Building Bazley's bound for ¹Σg⁺, ³Σu⁺ and ¹Σu⁺ in Li₂⁴⁺ beside two charges −1 (line, R = 0.8 bohr)

Two electrons move in the continuum around fixed point charges: Li(1), X(1), X(2) and Li(2) lie on a line in that order, with spacing R, where R = 0.8. In atomic units Ĥ = h₁ + h₂ + 1/r₁₂, with h = −∇²/2 − 3/r_Li(1) + 1/r_X(1) + 1/r_X(2) − 3/r_Li(2). Energies omit the Coulomb energy among the centres, −2·3/0.8 + 1/0.8 − 2·3/1.6 + 9/2.4 = −6.25. The point group is D∞h, of whose rotations about the z axis only multiples of 45° are used to sort the states. In each of the sectors ¹Σg⁺ (totally symmetric), ³Σu⁺ (transforming like z) and ¹Σu⁺, the levels are E₀ ≤ E₁ ≤ …, with each multiplet counted once. Which configurations carry the lower bound on E₀?

Bounds are rounded outwards (lower ones down, upper ones up), and M's diagonal is rounded up with a margin. Gaps and percentages come from the printed numbers.

The states of h below −0.481 are counted by the eigenvalues above 1 of its Birman–Schwinger kernel. Expanding that in 2600 Sturmians, with a bound on the rest, shows that eigenvalue number 24 is at most 0.968, so there are only 23: 5×σg + 4×σu + 3×πu + 2×πg + δg + δu. Gaussian orbitals |i⟩ approximate those, and πu + 2×σg + 2×σu + πg more, marked °, allow for correlation. Bounds on their residuals prove h ≥ Σ eᵢ|i⟩⟨i| − 0.481(1 − P), where P projects on all 31. These are the main ones used below, with their radius about the centre of |charge|, their mean inverse distance from each kind of centre (which shows where they sit) and their e:

orbital | √⟨r²⟩ | ⟨1/r_Li(1)⟩ | ⟨1/r_X(1)⟩ | e
1σg | 1.38 | 1.66 | 0.88 | −3.963
1σu | 1.39 | 1.68 | 0.87 | −3.931
2σg | 2.55 | 0.53 | 0.49 | −1.217
2σu | 3.1 | 0.48 | 0.39 | −1.093
3σg | 2.8 | 0.49 | 0.52 | −1.022
4σg | 4.8 | 0.29 | 0.28 | −0.630
4σu | 5.7 | 0.25 | 0.22 | −0.556
5σg | 5.6 | 0.26 | 0.27 | −0.540
6σg° | 2.5 | 1.38 | 0.70 | −0.036
5σu° | 2.4 | 0.89 | 0.72 | 0.021
7σg° | 2.9 | 1.04 | 0.64 | 0.074
6σu° | 2.5 | 1.59 | 0.69 | 0.162

Without repulsion a configuration has its bare energy, the sum of its e. A state with an electron outside P is only known to lie above −3.963 − 0.481 = −4.444, a ceiling on every bound from these orbitals. Bazley's projection restores part of the repulsion: by Cauchy–Schwarz, 1/r₁₂ is at least the operator that is (Q r₁₂ Q)⁻¹ on a set Q of configurations and 0 elsewhere, so that replacement lowers every level. A bound is set either by an eigenvalue of the matrix inside Q or by something left outside. Q starts from the lowest configuration. Each later step adds the lowest one outside if that holds the bound down, and otherwise the one that gains most at that step. The first few give a certificate: with their bare energies D on a diagonal and a rounded matrix M ≥ Q r₁₂ Q, completing squares in D + M⁻¹ − x leaves as many negative ones as there are eigenvalues below x. That is done with the exact M⁻¹ and shown rounded, without terms under 0.0005, and rounding M and x can leave it a little below the table's row for the same configurations. The conclusions use each table's last row, and not these short certificates.

¹Σg⁺ has 7·8/2 (σg⊗σg) + 6·7/2 (σu⊗σu) + 4·5/2 (πu⊗πu) + 3·4/2 (πg⊗πg) + 1·2/2 (δg⊗δg) + 1·2/2 (δu⊗δu) = 67 configurations. From above, 128 correlated Gaussians give −7.4946, which leaves 0.4314 to recover from bare (1σg)².

added to Q | its bare energy | bound set by | E₀ ≥ | recovered
(1σg)² | −3.963 − 3.963 = −7.926 | (1σu)² | −7.862 | 14.8%
(1σu)² | −3.931 − 3.931 = −7.862 | Q's matrix | −7.510 | 96.4%
1σu 5σu° | −3.931 + 0.021 = −3.910 | Q's matrix | −7.507 | 97.1%
1σg 3σg | −3.963 − 1.022 = −4.985 | Q's matrix | −7.504 | 97.8%
1σg 7σg° | −3.963 + 0.074 = −3.889 | Q's matrix | −7.503 | 98.1%
1σg 5σg | −3.963 − 0.540 = −4.503 | Q's matrix | −7.501 | 98.5%
1σu 2σu | −3.931 − 1.093 = −5.024 | Q's matrix | −7.501 | 98.5%
all 67 |  | Q's matrix | −7.500 | 98.7%

For the first three, with x = −7.507:

rows of M | rows of M⁻¹, to four decimals | diagonal of D + M⁻¹ − x
1.673  −0.917  −0.172 | 0.8560  0.4647  0.0343 | 0.4370
−0.917  1.678  0.150 | 0.4647  0.8518  −0.0211 | 0.4968
−0.172  0.150  2.262 | 0.0343  −0.0211  0.4461 | 4.0431

The quadratic form is about 4.043(v₃ + 0.008v₁ − 0.005v₂)² + 0.497(v₂ + 0.936v₁)² + 0.0015v₁². Outside Q nothing is below 1σg 2σg at −5.180, so E₀ ≥ −7.507. Ignoring everything outside Q, (1σg)² alone, with its own ⟨r₁₂⟩, would give the false −7.926 + 1/1.672 ≈ −7.328. Using only M's diagonal would give −7.328, which is 0.1666 above the upper bound.

³Σu⁺ has 7·6 (σg⊗σu) + 4·3 (πu⊗πg) + 1·1 (δg⊗δu) = 55 configurations. From above, 128 correlated Gaussians give −7.4936, which leaves 0.4004 to recover from bare 1σg 1σu.

added to Q | its bare energy | bound set by | E₀ ≥ | recovered
1σg 1σu | −3.963 − 3.931 = −7.894 | Q's matrix | −7.509 | 96.2%
1σg 5σu° | −3.963 + 0.021 = −3.942 | Q's matrix | −7.506 | 96.9%
1σu 3σg | −3.931 − 1.022 = −4.953 | Q's matrix | −7.503 | 97.7%
1σu 7σg° | −3.931 + 0.074 = −3.857 | Q's matrix | −7.502 | 97.9%
1σu 5σg | −3.931 − 0.540 = −4.471 | Q's matrix | −7.501 | 98.2%
1σg 2σu | −3.963 − 1.093 = −5.056 | Q's matrix | −7.500 | 98.4%
1σg 4σu | −3.963 − 0.556 = −4.519 | Q's matrix | −7.499 | 98.7%
all 55 |  | Q's matrix | −7.499 | 98.7%

For the first three, with x = −7.505:

rows of M | rows of M⁻¹, to four decimals | diagonal of D + M⁻¹ − x
2.60  −0.23  −0.23 | 0.3905  0.0362  0.0299 | 0.0015
−0.23  2.34  0.17 | 0.0362  0.4326  −0.0233 | 3.9956
−0.23  0.17  2.80 | 0.0299  −0.0233  0.3610 | 2.9130

The quadratic form is about 3.996(v₂ + 0.009v₁ − 0.006v₃)² + 2.913(v₃ + 0.010v₁)² + 0.0008v₁². Outside Q nothing is below 1σu 2σg at −5.148, so E₀ ≥ −7.505, against the table's −7.503.

¹Σu⁺ has 7·6 (σg⊗σu) + 4·3 (πu⊗πg) + 1·1 (δg⊗δu) = 55 configurations. From above, 256 correlated Gaussians give −6.2437, which leaves 1.6503 to recover from bare 1σg 1σu.

added to Q | its bare energy | bound set by | E₀ ≥ | recovered
1σg 1σu | −3.963 − 3.931 = −7.894 | Q's matrix | −6.574 | 80.0%
1σu 2σg | −3.931 − 1.217 = −5.148 | Q's matrix | −6.559 | 80.9%
1σg 6σu° | −3.963 + 0.162 = −3.801 | Q's matrix | −6.544 | 81.8%
1σu 6σg° | −3.931 − 0.036 = −3.967 | Q's matrix | −6.520 | 83.3%
1σg 2σu | −3.963 − 1.093 = −5.056 | Q's matrix | −6.498 | 84.6%
1σu 4σg | −3.931 − 0.630 = −4.561 | Q's matrix | −6.484 | 85.4%
1σg 4σu | −3.963 − 0.556 = −4.519 | Q's matrix | −6.471 | 86.2%
all 55 |  | Q's matrix | −6.398 | 90.7%

For the first three, with x = −6.545:

rows of M | rows of M⁻¹, to four decimals | diagonal of D + M⁻¹ − x
0.758  −0.173  −0.145 | 1.3570  0.0906  0.0891 | 0.0080
−0.173  2.696  −0.107 | 0.0906  0.3777  0.0231 | 1.7747
−0.145  −0.107  2.316 | 0.0891  0.0231  0.4384 | 3.1824

The quadratic form is about 3.182(v₃ + 0.028v₁ + 0.007v₂)² + 1.774(v₂ + 0.051v₁)² + 0.0009v₁². Outside Q nothing is below 1σg 2σu at −5.056, so E₀ ≥ −6.545, against the table's −6.544.

Taking out of the full Q every configuration with an orbital of one symmetry lowers the bounds by:

orbitals | ¹Σg⁺ | ³Σu⁺ | ¹Σu⁺
σg | 0.426 (to bare (1σg)²) | 0.395 (to bare 1σg 1σu) | 1.496 (to bare 1σg 1σu)
σu | 0.362 (to bare (1σu)²) | 0.395 (to bare 1σg 1σu) | 1.496 (to bare 1σg 1σu)
πu | under 0.001 | under 0.001 | 0.029
πg | under 0.001 | under 0.001 | 0.029
δg | under 0.001 | under 0.001 | under 0.001
δu | under 0.001 | under 0.001 | under 0.001

The full bounds took 91 s. In the vector that attains each (uncertified), the slack comes from the projected repulsion and from replacing h by e. Those two parts reach from the unrounded bound up to that vector's own true energy, and so need not add up to the gap to the Gaussians' upper bound. That gap is also given relative to the ionization energy (the ion's ground energy, from a separate trial function, less this level's upper bound: −3.962 + 7.494 = 3.532 for ¹Σg⁺, −3.962 + 7.493 = 3.531 for ³Σu⁺, −3.962 + 6.243 = 2.281 for ¹Σu⁺).

sector | leading weights | true − projected repulsion | ⟨h₁ + h₂⟩ − bare | gap
¹Σg⁺ | (1σg)² 0.531, (1σu)² 0.468, 1σg 3σg 0.00014 | 0.3979 − 0.3957 = 0.0022 | 0.0028 | 0.0054 (0.15%)
³Σu⁺ | 1σg 1σu 0.999, 1σu 3σg 0.00013 | 0.3968 − 0.3947 = 0.0021 | 0.0028 | 0.0054 (0.15%)
¹Σu⁺ | 1σg 1σu 0.973, 1σu 2σg 0.0094, 1σg 2σu 0.0056 | 1.5582 − 1.4039 = 0.1543 | 0.0259 | 0.1543 (6.8%)